Two-electron density-matrix bounds for barrelene (C₈H₈), (10e, 10o)

The model geometry is D3h, with these bond lengths in Å: C1–C2, C4–C5, C7–C8 1.32; C1–C6, C2–C3, C3–C4, C3–C8, C5–C6, C6–C7 1.52; C1–H1, C2–H2, C4–H4, C5–H5, C7–H7, C8–H8 1.07; C3–H3, C6–H6 1.09. Angles: C4–C3–C2 105°, H2–C2–C3 120°. Dihedrals: C4–C3–C2–C1 about 55°, C6–C1–C2–C3 0°, H3–C3–C2–C1 180°, H2–C2–C3–C4 about −125°, H1–C1–C2–C3 180°. H is the Coulomb Hamiltonian of 10 electrons in the 10 natural orbitals of a ¹A₁ CASSCF/6-31G solution, with 23 inner orbitals (9 a₁, 3 a₂, 4 b₁, 7 b₂) kept full. This finite model is defined by its integrals in double precision, and its lower bounds say nothing about the continuum.

Orbitals (C2v labels; main atomic weights):
1 (a₁): σ(C3–H3, C6–H6); H3/H6 1s 44%, C3/C6 2p 44%
2 (b₂): σ(C3–H3, C6–H6); C3/C6 2p 46%, H3/H6 1s 44%
3 (a₁): π(C4–C5, C7–C8); C4/C5/C7/C8 2p 98%
4 (b₁): π(C1–C2); C1/C2 2p 65%, C4/C5/C7/C8 2p 34%
5 (b₁): π(C–C); C1/C2/C4/C5/C7/C8 2p 100%
6 (a₂): π*(C1–C2); C1/C2 2p 64%, C4/C5/C7/C8 2p 35%
7 (b₂): π*(C4–C5, C7–C8); C4/C5/C7/C8 2p 96%
8 (a₂): π*(C–C); C1/C2/C4/C5/C7/C8 2p 100%
9 (a₁): σ*(C3–H3, C6–H6); H3/H6 1s 53%, C3/C6 2p 28%
10 (b₂): σ*(C3–H3, C6–H6); H3/H6 1s 54%, C3/C6 2p 32%

The determinant Φ with occupations |2222200000⟩ lies at −307.3889 hartree. E is H's lowest singlet eigenvalue, in millihartree (mEh) from there, and −E will be called the correlation energy. How closely does each positivity condition bound E, and what does it forbid?

Energy bounds are rounded outwards (lower ones down, upper ones up). The gaps and percentages that follow come from the printed numbers, and are rounded down where marked ≥.

⟨H⟩ is linear in the one- and two-electron density matrices (the moments), so its minimum under conditions that every state obeys is a lower bound, here certified in interval arithmetic. The minimizing moments are called the optimum. With annihilators a, occupations n = a†a and their total N, ⟨B†B⟩ ≥ 0 for any linear combination B of monomials aa (D), a†a† (Q) or a†a (G). For aaa (T1) or a†aa (T2), the three-electron terms cancel in ⟨B†B + BB†⟩ ≥ 0. The moments are spin-invariant, and obey the sum rules ⟨X(N − 10)⟩ = ⟨XS_z⟩ = 0 for X = 1 or a†a. So the 10 electrons form 15 singlet and 30 triplet pairs, as do the 10 holes. The 719 distinct moments fill blocks of these sizes.
operators | A₁ | A₂ | B₁ | B₂
D, Q, spin 0 | 18 | 12 | 12 | 13
D, Q, spin 1 | 8 | 12 | 12 | 13
G, spin 0 | 26 | 24 | 24 | 26
G, spin 1 | 26 | 24 | 24 | 26
T1, spin 1/2 | 83 | 82 | 82 | 83
T1, spin 3/2 | 28 | 32 | 32 | 28
T2, spin 1/2 | 252 | 248 | 248 | 252
T2, spin 3/2 | 111 | 114 | 114 | 111

H couples Φ by V = 107 mEh to a function with occupations |2221110100⟩ that lies Δ = 933 above it, so those two alone reach about Δ/2 − √(V² + Δ²/4) = −12. Full CI (4,936 ¹A₁ functions) gives a state Ψ with the leading weights |2222200000⟩ 0.851, |2221110100⟩ 0.021, |2212101100⟩ 0.021, |2220220000⟩ 0.0097, |2202202000⟩ 0.0097, |2212111000⟩ 0.0094 and occupations 1.982, 1.982, 1.917, 1.917, 1.887, 0.096, 0.096, 0.086, 0.018, 0.018. Ψ proves E ≤ −127.7363 and is numerically exact, so a lower bound's gap to that is its own slack. Among cheaper upper bounds, CISD (106 functions) gives −115.2, CISDT (514 functions) gives −115.2 and CISDTQ (1,704 functions) gives −127.19.

In the ladder, Pauli caps each spin orbital at one electron. An eigenvalue is the least value of a condition's mean square over B with coefficients of norm 1, and the last column has those below −10⁻⁵ of the next two conditions, at each optimum.
conditions | E ≥ | gap | gap over −E | seconds | eigenvalues
D | −6852 | 6724.2637 | 5264% | 0.3 | Q −4.0, G −20
D+Pauli | −3006 | 2878.2637 | 2253% | 0.3 | Q −1.0, G −8.0
DQ | −843 | 715.2637 | 560% | 0.3 | G −4.0, T1 −0.50
DG | −129.081 | 1.3447 | 1.1% | 0.5 | Q −0.051, T1 −0.052
DQG | −128.654 | 0.9177 | 0.72% | 0.6 | T1 −0.0080, T2 −0.019
DQG+T1 | −128.109 | 0.3727 | 0.29% | 1.6 | T2 −0.0016
DQG+T2 | −127.7624 | 0.0261 | 0.020% | 11 | –
DQG+T1+T2 | −127.7624 | 0.0261 | 0.020% | 17 | –

D alone lets orbital 1 [σ(C3–H3, C6–H6)] hold 4.99 electrons, and Pauli closes 57% of the D gap.

The D+Pauli optimum violates Q, for example on orbitals 1 [σ(C3–H3, C6–H6)] and 3 [π(C4–C5, C7–C8)]. For B = a†₁↑a†₃↑, B†B = (1−n₁↑)(1−n₃↑) = 1 − n₁↑ − n₃↑ + n₁↑n₃↑ has the rounded mean 0.000 in Ψ, but −0.999 in that optimum. In all, Q closes 75% of the D+Pauli gap. Imposing this inequality alone gives E ≥ −2911, or 4.4% of the gain from Q. All of Q on these 2 orbitals gives E ≥ −2901, or 4.9% of that gain.

The DQ optimum violates G, for example on orbitals 9, 10 [σ*(C3–H3, C6–H6)]. Take B₁ = a†₁₀↑a₉↓ and B₂ = a†₉↑a₁₀↓.
rounded mean of | Ψ | DQ
B₁†B₁ = n₉↓(1−n₁₀↑) = n₉↓ − n₉↓n₁₀↑ | 0.004 | −0.478
B₂†B₂ = (1−n₉↑)n₁₀↓ = n₁₀↓ − n₉↑n₁₀↓ | 0.004 | −0.478
B₁†B₂ = a†₉↓a₁₀↑a†₉↑a₁₀↓ = −a†₉↑a†₉↓a₁₀↓a₁₀↑ | −0.004 | 1.474
The last column's −0.478 for B₁ is already impossible, and the cross term makes it worse. For B = B₁ − B₂, ⟨B†B⟩ = −0.478 − 0.478 − 2×1.474 = −3.904, against 0.016 in Ψ. In all, G closes 99.9% of the DQ gap. Imposing this 2×2 block alone gains next to nothing. All of G on these 2 orbitals gains next to nothing.

The DG optimum violates Q, for example on orbitals 1 [σ(C3–H3, C6–H6)] and 5 [π(C–C)]. Take B₁ = a†₅↑a†₅↓ and B₂ = a†₁↑a†₁↓.
rounded mean of | Ψ | DG
B₁†B₁ = (1−n₅↑)(1−n₅↓) = 1 − n₅↑ − n₅↓ + n₅↑n₅↓ | 0.025 | 0.016
B₂†B₂ = (1−n₁↑)(1−n₁↓) = 1 − n₁↑ − n₁↓ + n₁↑n₁↓ | 0.004 | 0.005
B₁†B₂ = a₅↓a₅↑a†₁↑a†₁↓ = a†₁↑a†₁↓a₅↓a₅↑ | 0.000 | −0.021
In the last column the cross term's size exceeds the Cauchy–Schwarz limit √(0.016×0.005) = 0.009. For B = B₁ + B₂, ⟨B†B⟩ = 0.016 + 0.005 − 2×0.021 = −0.021, against 0.029 in Ψ. In all, Q closes 32% of the DG gap. Imposing this 2×2 block alone gives E ≥ −129.079, or 0.5% of the gain from Q. All of Q on these 2 orbitals gives E ≥ −129.079, or 0.5% of that gain.

The DQG optimum violates T1, for example on orbitals 2 [σ(C3–H3, C6–H6)], 6 [π*(C1–C2)], 7 [π*(C4–C5, C7–C8)] and 8 [π*(C–C)]. Take B₁ = a₈↑a₂↓a₂↑ and B₂ = a₇↑a₆↑a₂↓ (braces are anticommutators).
rounded mean of | Ψ | DQG
{B₁†, B₁} = n₂↑n₂↓n₈↑ + (1−n₂↑)(1−n₂↓)(1−n₈↑) = 1 − n₂↑ − n₂↓ − n₈↑ + n₂↑n₂↓ + n₂↑n₈↑ + n₂↓n₈↑ | 0.0469 | 0.0331
{B₂†, B₂} = n₂↓n₆↑n₇↑ + (1−n₂↓)(1−n₆↑)(1−n₇↑) | 0.0105 | −0.0004
{B₁†, B₂} = −[n₂↓ + (1−n₂↓)]a†₂↑a†₈↑a₇↑a₆↑ = −a†₂↑a†₈↑a₇↑a₆↑ | 0.0000 | −0.0071
The last column's −0.0004 for B₂ is already impossible, and the cross term makes it worse. For B = B₁ + 3B₂, ⟨B†B + BB†⟩ = 0.0331 − 9×0.0004 − 6×0.0071 = −0.0131, against 0.1414 in Ψ. In all, T1 closes 59% of the DQG gap. Imposing this 2×2 block alone gains next to nothing. All of T1 on these 4 orbitals gives E ≥ −128.652, or 0.4% of the gain from T1.

The DQG optimum violates T2, for example on orbitals 2 [σ(C3–H3, C6–H6)], 3 [π(C4–C5, C7–C8)], 4 [π(C1–C2)], 6 [π*(C1–C2)] and 7 [π*(C4–C5, C7–C8)]. Take B₁ = a†₄↓a₇↑a₂↓ and B₂ = a†₃↓a₆↑a₂↓.
rounded mean of | Ψ | DQG
{B₁†, B₁} = n₂↓(1−n₄↓)n₇↑ + (1−n₂↓)n₄↓(1−n₇↑) = n₄↓ − n₂↓n₄↓ + n₂↓n₇↑ − n₄↓n₇↑ | 0.0168 | 0.0032
{B₂†, B₂} = n₂↓(1−n₃↓)n₆↑ + (1−n₂↓)n₃↓(1−n₆↑) | 0.0168 | 0.0032
{B₁†, B₂} = −[n₂↓ + (1−n₂↓)]a†₃↓a†₇↑a₆↑a₄↓ = −a†₃↓a†₇↑a₆↑a₄↓ | −0.0065 | −0.0060
In the last column the cross term's size exceeds the Cauchy–Schwarz limit √(0.0032×0.0032) = 0.0032. For B = B₁ + B₂, ⟨B†B + BB†⟩ = 0.0032 + 0.0032 − 2×0.0060 = −0.0056, against 0.0206 in Ψ. In all, T2 closes 97% of the DQG gap. Imposing this 2×2 block alone gives E ≥ −128.652, or 0.2% of the gain from T2. All of T2 on these 5 orbitals gives E ≥ −128.652, or 0.2% of that gain.

T2 closes 93% of the DQG+T1 gap. Its eigenvalue −0.0016 at that optimum belongs to B = 0.30 n₉↑a₁↑ + 0.29 n₉↓a₁↑ + 0.28 n₁₀↓a₁↑ + 0.28 n₁₀↑a₁↑ − 0.27 a†₁↓a₂↓a₂↑ + …

The optima's moments, here and above, are uncertified. In this selection, n with no arrow counts both spins, and S is an orbital's spin.
rounded mean of | Ψ | DQG+T1+T2 | DQG+T1 | DQG | DQ
n₁, n₂ | 1.982 | 1.982 | 1.982 | 1.982 | 1.000
n₃, n₄ | 1.917 | 1.917 | 1.917 | 1.917 | 1.000
n₅ | 1.887 | 1.887 | 1.885 | 1.882 | 1.000
n₆, n₇ | 0.096 | 0.096 | 0.097 | 0.099 | 1.000
n₈ | 0.086 | 0.086 | 0.087 | 0.086 | 1.000
n₉, n₁₀ | 0.018 | 0.018 | 0.018 | 0.018 | 1.000
a†₇↑a†₇↓a₃↓a₃↑ | −0.103 | −0.103 | −0.104 | −0.105 | −0.507
a†₆↑a†₆↓a₅↓a₅↑ | −0.086 | −0.087 | −0.088 | −0.093 | 0.872
a†₈↑a†₈↓a₅↓a₅↑ | −0.082 | −0.081 | −0.079 | −0.065 | −1.499
S₃·S₅ | −0.024 | −0.024 | −0.023 | −0.026 | 0.000
S₆·S₈ | −0.021 | −0.021 | −0.021 | −0.023 | 0.000

So −127.7624 ≤ E ≤ −127.7363. CISD provably holds at least 115.2/128.654 ≥ 89.5% of the correlation energy by DQG, and 115.2/127.7624 ≥ 90.1% by DQG+T1+T2.